Proving the ground-state spin of a ligand-bridged chain of three spin-1 ions as the crystal field varies

The cluster has eight orbitals and 10 electrons, with model parameters in eV:
- ions A, B and C: orbitals d₁ and d₂ at ε = −9; U = 8, J = 1
- ligands L and M: orbital p at ε = −4; U = 4
Each atom has Σ εᵢnᵢ + U Σ nᵢ↑nᵢ↓, plus Kanamori's (U − 5J/2)nᵢnⱼ − 2J Sᵢ·Sⱼ + J(c†ᵢ↑c†ᵢ↓cⱼ↓cⱼ↑ + h.c.) for each pair of its orbitals. The hopping −t Σσ (c†ᵢσ cⱼσ + h.c.) has t = 0.8 for A(d₁)–L(p), B(d₁)–L(p), B(d₁)–M(p) and C(d₁)–M(p).

Let H(λ) be this Hamiltonian with λ eV added to the levels of A(d₂), B(d₂) and C(d₂). E(S) is the finite model's lowest energy with 10 electrons and total spin S. Which spin is lowest at each point of 3 ≤ λ ≤ 5?

Lower bounds are rounded down, intervals where the spin is proved are rounded inwards, and those that contain a crossing outwards. Percentages come from the printed intervals.

Values on a grid prove nothing in between, but each E is a minimum of functions linear in λ, and so is concave. It therefore lies above the chord through any two lower bounds, between their points, and below the straight line ⟨H(λ)⟩ of any one trial state, whose slope is that state's occupation of the raised orbitals. The lower bounds below come from verified Cholesky factorizations (the numbers of multiplets are 1176 for S = 0 and 1512 for S = 1; 4.3 s in all), and the lines from the lowest state at each point, rounded upwards.

λ | E(0) ≥ | line above E(0) | E(1) ≥ | line above E(1) | other spins ≥
3 | −38.5430 | −44.7073 + 2.0548λ | −38.5812 | −41.9099 + 1.1096λ | −38.5323
3.075 | −38.4916 | −38.9861 + 0.1609λ | −38.4982 | −41.8942 + 1.1045λ | −38.3783
3.1 | −38.4876 | −38.9781 + 0.1583λ | −38.4706 | −41.8892 + 1.1028λ | −38.3270
5 | −38.3013 | −38.6043 + 0.0607λ | −36.4487 | −41.6484 + 1.04λ | −34.4660

The lines above E(0) from λ = 3.1 and 5 meet at λ ≈ 3.8299, at a height of −38.3718. The nearest rival chord, under E(1), is at −37.6939 there and clears both ends too, so S = 0 on that whole interval. Between λ = 3.075 and 3.1, the chord under E(0) minus the line −41.8942 + 1.1045λ above E(1) goes from 0.0062625 to −0.01735, which gives S = 1 from 3.075 up to 3.081. Between λ = 3.1 and 3.075, the chord under E(1) minus the line −38.9781 + 0.1583λ above E(0) goes from 0.01677 to −0.0068725, which gives S = 0 from 3.1 down to 3.08227. The points were chosen one at a time, each near the middle of a long stretch that was still open. Using every interval's chords and the lines from its two ends, they decide this much:

point added | proved | share of the range left open
3 and 5 | S = 1 on (3, 3.03); S = 0 on (3.16, 5) | 6.5%
3.1 | S = 1 on (3, 3.068); S = 0 on (3.083, 5) | 0.75%
3.075 | S = 1 on (3, 3.08188); S = 0 on (3.08227, 5) | 0.020%

The triplet and the singlet cross somewhere in 3.08188 ≤ λ ≤ 3.08227. At λ = 3.075 their lines' slopes are 1.1045 and 0.1609, so raising λ favours the singlet.